Classical Heisenberg spins on the chain of face-sharing octahedra, with J₁, J₁′, J₂ and J₄

The infinite chain of face-sharing octahedra has sites (0,1,0), (1,2,0), (1,0,1), (0,2,1), (0,0,2), (1,1,2), repeated with period (2,0,0), with metric R² = 2x² + y² + yz + z². Each site has a classical unit vector S in three dimensions, and H = Σ J Sᵢ·Sⱼ, counting each pair once, with couplings labelled by symmetry class.

class | R² | example | pairs per site
1 | 3 | (0,1,0) to (1,0,1) | 2
1′ | 3 | (0,1,0) to (0,0,2) | 1
2 | 6 | (1,2,0) to (0,0,2) | 1
4 | 11 | (2,1,0) to (0,0,2) | 2

Bound the ground-state energy per site, E₀, for (J₁, J₁′, J₂, J₄) = (−4, 1, −2, −1), (20, 13, 4, 6), (10, −7, −5, 4) and (12, 11, 1, −2).

Decimal bounds are rounded outwards (lower ones down, upper ones up). Gaps come from the printed bounds.

The Luttinger–Tisza method relaxes |S| = 1 on every site to ⟨|S|²⟩ = 1 on average. The energy is then a quadratic form in Fourier modes, so E₀ ≥ min λ(k), where λ is the lowest eigenvalue of Λ = ½ Σ J e^(ik·r), summed over the separations r from one sublattice to another. Here k·r = ux, and the sublattices are those of (0,1,0), (1,0,1), (0,0,2), (1,2,0), (0,2,1) and (1,1,2). The nonzero upper entries are
Λ₁₂ = Λ₁₄ = Λ₂₃ = Λ₃₆ = Λ₄₅ = Λ₅₆ = J₁ cos u
Λ₁₃ = Λ₁₅ = Λ₂₄ = Λ₂₆ = Λ₃₅ = Λ₄₆ = (1/2)J₁′ + J₄ cos 2u
Λ₁₆ = Λ₂₅ = Λ₃₄ = J₂ cos u

Symmetric points of the zone, with some exact eigenvalues, are:
k₁ = 0°: (2J₁ − J₁′ − 2J₂ − 2J₄)/2 (×2), (2J₂ − 2J₁ − J₁′ − 2J₄)/2 (×2), J₁′ + 2J₄ − 2J₁ − J₂, 2J₁ + J₁′ + J₂ + 2J₄
k₂ = 90°: J₁′ − 2J₄ (×2), (2J₄ − J₁′)/2 (×4)

For (−4, 1, −2, −1), in terms of each class's mean C = ⟨Sᵢ·Sⱼ⟩, the energy per site is E = −8C₁ + C₁′ − 2C₂ − 2C₄ ≥ −13. A squared sum of the spins a, b, c, … of a cluster is never negative, and averaging it over the cluster's symmetry images constrains these means. Brackets give the classes of its pairs. Elaborate squares can do better than simple ones, but are listed only where they match the best bound from λ.
On the triangle a (2,1,0), b (1,0,1), c (0,0,2) [ab, bc in class 1; ac in 4], ⟨|2b − a − c|²⟩ = 6 − 8C₁ + 2C₄, so L₁ = 3 − 4C₁ + C₄ ≥ 0.
On the triangle a (0,1,0), b (2,2,1), c (0,0,2) [ac in 1′; ab, bc in 4], ⟨|a − 2b + c|²⟩ = 6 + 2C₁′ − 8C₄, so L₂ = 3 + C₁′ − 4C₄ ≥ 0. So E + 11 = 2L₁ + L₂ + 2(1 − C₂) ≥ 0.
In floating point, λ = −11, −3/2 at the symmetric points. The least found is −11, at k₁.
Collinear spins at azimuth k·r + φ on the site at r (one φ for each sublattice), with k = 0°, φ = (0°, 0°, 0°, 0°, 0°, 0°), all at polar angle 90° (as whenever none is given), have C = (1, 1, 1, 1) and E = −11. So E₀ = −11. Relative to the size of the upper bound, the gaps were 18% (bonds) and 0 (squares).

For (20, 13, 4, 6), E = 40C₁ + 13C₁′ + 4C₂ + 12C₄ ≥ −69.
On (0,1,0), (0,2,1), (0,0,2) [all pairs in class 1′], ⟨|a + b + c|²⟩ = 3 + 6C₁′, so L₃ = 1 + 2C₁′ ≥ 0.
On the sites of L₂, L₄ = ⟨|a + b + c|²⟩ = 3 + 2C₁′ + 4C₄ ≥ 0.
On the tetrahedron a (0,1,0), b (1,2,0), c (−1,0,1), d (0,0,2) [ab, ac, cd in 1; ad in 1′; bd in 2; bc in 4], ⟨|2a + b + 2c + d|²⟩ = 10 + 16C₁ + 4C₁′ + 2C₂ + 4C₄, so L₅ = 5 + 8C₁ + 2C₁′ + C₂ + 2C₄ ≥ 0. So E + 57/2 = L₃ + (1/2)L₄ + 5L₅ + (1 − C₂) ≥ 0.
Here λ = −57/2, −1/2 at the symmetric points. The least found is −57/2, at k₁.
Coplanar spins with k = 0°, φ = (0°, −120°, 120°, 120°, −120°, 0°) have C = (−1/2, −1/2, 1, −1/2) and E = −57/2. So E₀ = −57/2. The gaps were 142% (bonds) and 0 (squares). The lower bound used only ⟨|S|²⟩ = 1, so it holds for every mode. The uniform mode has eigenvalue 69, so at magnetization M, E ≥ −57/2 + (195/2)M², and a field h ≥ 195, which adds −hM, saturates the spins.

For (10, −7, −5, 4), E = 20C₁ − 7C₁′ − 5C₂ + 8C₄ ≥ −40.
On the sites of L₁, L₆ = ⟨|a + b + c|²⟩ = 3 + 4C₁ + 2C₄ ≥ 0.
On the square a (0,1,0), b (1,2,0), c (0,0,2), d (1,1,2) [ab, cd in 1; ac, bd in 1′; ad, bc in 2], ⟨|c + d − a − b|²⟩ = 4 + 4C₁ − 4C₁′ − 4C₂, so L₇ = 1 + C₁ − C₁′ − C₂ ≥ 0.
On the tetrahedron a (0,1,0), b (1,0,1), c (2,2,1), d (0,0,2) [ab, bd in 1; ad in 1′; bc in 2; ac, cd in 4], L₈ = ⟨|a + b + 2c + d|²⟩ = 7 + 4C₁ + 2C₁′ + 4C₂ + 8C₄ ≥ 0. So E + 149/8 = (7/2)L₆ + (11/2)L₇ + (1/8)L₈ + (7/4)(1 − C₁′) ≥ 0.
Here λ = −31/2, −15 at the symmetric points. The least found is −18.5156, at k = 62°. A grid of N steps along each reciprocal period misses at most B(2π/N)²/8, where B sums bounds on Λ's second derivatives in those phases. With B = 57/4, the grids N = 8, 64, 8192 (refined only where needed, in interval arithmetic) have the least λ = −18.3971, −18.5155, −18.5156, and so prove E₀ ≥ −19.50, −18.533, −18.5157.
Coplanar spins with k = 62°, φ = (0°, 180°, 0°, 180°, 0°, 180°) have C = (−0.469472, 1, −0.469472, −0.559193) and E ≤ −18.5156. So −18.5157 ≤ E₀ ≤ −18.5156. The gaps were 116% (bonds), 0.59% (squares) and 0.00054% (Luttinger–Tisza, all from the grid and rounding).

For (12, 11, 1, −2), E = 24C₁ + 11C₁′ + C₂ − 4C₄ ≥ −40.
On the tetrahedron a (1,2,0), b (−1,0,1), c (0,2,1), d (0,0,2) [ac, bd in 1; cd in 1′; ad, bc in 2; ab in 4], ⟨|b + d − a − c|²⟩ = 4 + 4C₁ − 2C₁′ − 4C₂ − 2C₄, so L₉ = 2 + 2C₁ − C₁′ − 2C₂ − C₄ ≥ 0.
On the sites of L₈, ⟨|a + b − c + d|²⟩ = 4 + 4C₁ + 2C₁′ − 2C₂ − 4C₄, so L₁₀ = 2 + 2C₁ + C₁′ − C₂ − 2C₄ ≥ 0.
On the tetrahedron a (0,1,0), b (1,2,0), c (1,0,1), d (0,0,2) [ab, ac, cd in 1; ad, bc in 1′; bd in 2], ⟨|a + b + c + d|²⟩ = 4 + 6C₁ + 4C₁′ + 2C₂, so L₁₁ = 2 + 3C₁ + 2C₁′ + C₂ ≥ 0. So E + 18 = 2L₉ + L₁₀ + 6L₁₁ ≥ 0.
Here λ = −18, −15/2 at the symmetric points. The least found is −18, at k₁.
Collinear spins with k = 0°, φ = (0°, 180°, 0°, 180°, 0°, 180°) have C = (−1, 1, −1, 1) and E = −18. So E₀ = −18. The gaps were 122% (bonds) and 0 (squares).